The saturation field of the Hubbard model on a two-dimensional net with four-rings, hexagons and three sites per cell

Spin-½ electrons move on an infinite two-dimensional lattice with sites A, B and C in each cell. Each cell's bonds, with the far end's cell offset in brackets, are of three types:
  α: A–B
  β: B–C, C–A(0,1)
  γ: A–A(1,0), B–B(1,0)
Coordination numbers are 4 for A and B, and 2 for C.

  H = −Σ_bonds t T_ij + Σ_sites U d_i,

with T_ij = Σ_σ (c†_iσ c_jσ + h.c.), n_i = n_i↑ + n_i↓ and d_i = n_i↑ n_i↓. Here t = 1 and U = 2. There is n = 1 electron per site. A field adds −ω times the total Sᶻ. What is the least ω = ω_c at which the state with all spins up is a ground state?

Bounds are rounded outwards (lower ones down, upper ones up), and Lanczos's values of Δ up; a tiny safety margin can shift even round values. Percentages come from the printed bounds.

A lower bound on ω_c. The polarized state cannot hop, and is an eigenstate of H with energy 0 per site. If one flipped spin changes H by Δ, a dilute gas of them wins for ω < −Δ. Apply 3 S⁻_A − 3 S⁻_B + S⁻_C, summed over the cells R with phase exp(ik·R) at k = (π, π). Lanczos's recursion from this state has the diagonal elements 0, 2, 9994/4999, ≈2.0094, ≈1.9521 and squared couplings 280/19, 9998/665, ≈13.293, ≈10.446. Numbers marked ≈ are rounded from exact fractions, which the later steps use. Two vectors give Δ = 1 − √(1 + 280/19) ≤ −2.9669, and further ones −4.0822, −4.5549 and −4.7296.
A larger basis has every configuration, up to translation, that H reaches in a few steps from a flip within one site. With 119 of them, the lowest Δ is about −2.311 at k = (0, 0), −2.573 at (0, π/2), −2.679 at (0, π), −4.319 at (2π/3, 2π/3), −4.612 at (π, 0), −4.700 at (π, π/2) and −4.767 at (π, π). At k = (π, π) the proved bounds are:
steps | configurations | ω_c is at least
1 | 13 | 2.9679
2 | 35 | 4.1097
3 | 71 | 4.5678
4 | 119 | 4.7666
6 | 251 | 4.9484
9 | 539 | 5.0468
11 | 791 | 5.0747
The flip can also fall apart. A hole at k = (π, π) changes H by at most −3.5615, and a distant down electron at k = (0, 0) by at most −1.5615, so ω_c ≥ 5.123, which is better.

An upper bound. Spread the terms of one cell of H − ωSᶻ − μ Σ n_i over equivalent places in a cluster operator h, or in several (I, II, …). The whole is then a positive sum of symmetric copies of these, so if all spins up is lowest in each, it is an exact ground state. The table has the least ω for which this was proved, with each type of term's total shared equally and with the shares optimized. In equal sharing, each of several clusters counts once for every symmetric copy that it has per cell. The equivalent sites are A ~ B. Sites are named by position, so B10 is site B of cell (1,0).
row | sites | bonds | equal weights | optimized | excess over 5.123 | seconds
(a) | A00 B00; B00 C00; A00 A10 | 1α; 1β; 1γ | 7.063 | 6.118 | 19% | 0.1
(b) | A00 B00 A10; B00 C00 A01 | 1α 1γ; 2β | 6.751 | 5.835 | 14% | 0.2
(c) | A01 C10 A11; A00 B00 C00 | 1β 1γ; 1α 1β | 6.093 | 6.001 | 17% | 0.1
(d) | A00 B00 C00 B10 | 1α 1β 1γ | 7.118 | 5.762 | 12% | 0.1
(e) | A00 B00 C00 A10 B10 | 2α 1β 2γ | 6.352 | 5.647 | 10% | 0.3
(f) | A01 C10 A11 B11 A21 | 1α 1β 2γ | 7.692 | 5.630 | 9.9% | 0.2
(g) | A00 B00 C00 A10 B10 C10 | 2α 2β 2γ | 5.917 | 5.614 | 9.6% | 0.6
(h) | A01 B10 C10 A11 B11 A21 | 1α 2β 2γ | 8.005 | 5.548 | 8.3% | 0.9
(i) | A01 B01 C10 A11 B11 A21 B21 | 3α 1β 4γ | 7.418 | 5.501 | 7.4% | 3
(j) | A01 B01 B10 C10 A11 B11 A21 | 2α 2β 3γ | 6.836 | 5.493 | 7.2% | 4

Row (a), with sites numbered from 1 as listed, has bonds α 12 in I, β 12 in II and γ 12 in III. At ω = 6.12 and μ = 1, take
  h on I = −T_12 + 1.39(d_1 + d_2)/2 − 1.071(n_1 + n_2)/2 − 3.366(Sᶻ_1 + Sᶻ_2)/2.
  h on II = −2 T_12 − 0.17 d_1 + 2 d_2 + 0.085 n_1 − n_2 − 2.142 Sᶻ_1 − 6.12 Sᶻ_2.
  h on III = −2 T_12 + 2.78(d_1 + d_2)/2 − 1.014(n_1 + n_2)/2 − 6.732(Sᶻ_1 + Sᶻ_2)/2.
All spins up has −2.754, −5.046 and −4.38. With Sᶻ lower by ½, 1, 3/2, … the lowest levels exceed that by about 0.001, 0.0005, 1.68, 3.37 on I; 0.0006, 0.001, 4.60, 8.26 on II; 0.19, 0.001, 3.56, 6.73 on III. So ω_c ≤ 6.12. The table's 6.118 has a separate certificate, not shown, with less rounded coefficients.

Row (b) has bonds α 12, γ 13 in I and β 12 23 in II. At ω = 5.84 and μ = 0.992, take
  h on I = −T_12 − 2 T_13 + 2.762 d_1 − 0.105 d_2 + 1.329 d_3 − 1.381 n_1 + 0.053 n_2 − 0.664 n_3 − 4.779 Sᶻ_1 − 1.595 Sᶻ_2 − 3.187 Sᶻ_3.
  h on II = −2(T_12 + T_23)/2 + 0.014(d_1 + d_3)/2 + 2 d_2 + 0.008(n_1 + n_3)/2 − 0.992 n_2 − 2.119(Sᶻ_1 + Sᶻ_3)/2 − 5.84 Sᶻ_2.
All spins up has −6.7725 and −4.9635. The levels exceed that by about 0.16, 0.003, 1.03, 1.98, 6.36, 9.56 on I; 0.01, 0.001, 0.52, 1.06, 5.15, 7.96 on II. So ω_c ≤ 5.84. The table's 5.835 has a separate certificate.

Row (g) has bonds α 12 45, β 23 56, γ 14 25. At ω = 5.62 and μ = 1, take
  h = −(T_12 + T_45)/2 − 2(T_23 + T_56)/2 + 0.173 T_14 − 2.173 T_25 − 0.038(d_1 + d_4)/2 + 4.038(d_2 + d_5)/2 + 2(d_3 + d_6)/2 + 0.019(n_1 + n_4)/2 − 2.019(n_2 + n_5)/2 − (n_3 + n_6)/2 − 0.931(Sᶻ_1 + Sᶻ_4)/2 − 10.309(Sᶻ_2 + Sᶻ_5)/2 − 5.62(Sᶻ_3 + Sᶻ_6)/2.
All spins up has −11.43. The levels exceed that by about 0.002, 0.003, 0.005, 0.02, 0.74, 1.39, 2.85, 3.84, 5.96, 7.68, 12.75, 16.86. So ω_c ≤ 5.62. The table's 5.614 has a separate certificate.

Row (h) has bonds α 45, β 23 34, γ 14 46. At ω = 5.55 and μ = 1, take
  h = −T_45 − 0.522 T_23 − 1.478 T_34 − 2(T_14 + T_46)/2 + 0.999(d_1 + d_6)/2 − 0.103 d_2 + 2.605 d_4 + 0.499 d_5 + 2 d_3 − 0.499(n_1 + n_6)/2 + 0.051 n_2 − 1.302 n_4 − 0.25 n_5 − n_3 − 3.109(Sᶻ_1 + Sᶻ_6)/2 − 0.464 Sᶻ_2 − 5.972 Sᶻ_4 − 1.555 Sᶻ_5 − 5.55 Sᶻ_3.
All spins up has −11.325. The levels exceed that by about 0.04, 0.001, 0.16, 0.39, 1.28, 1.86, 2.77, 3.34, 6.10, 7.95, 12.89, 16.65. So ω_c ≤ 5.55. The table's 5.548 has a separate certificate.

Row (j) is best, and equal weights reach only 5.917. Result: 5.123 ≤ ω_c ≤ 5.493. So no larger complex can lie more than 0.37 per flip below the best of the trial states. The upper bound comes from row (j), by a separate certificate that is not shown.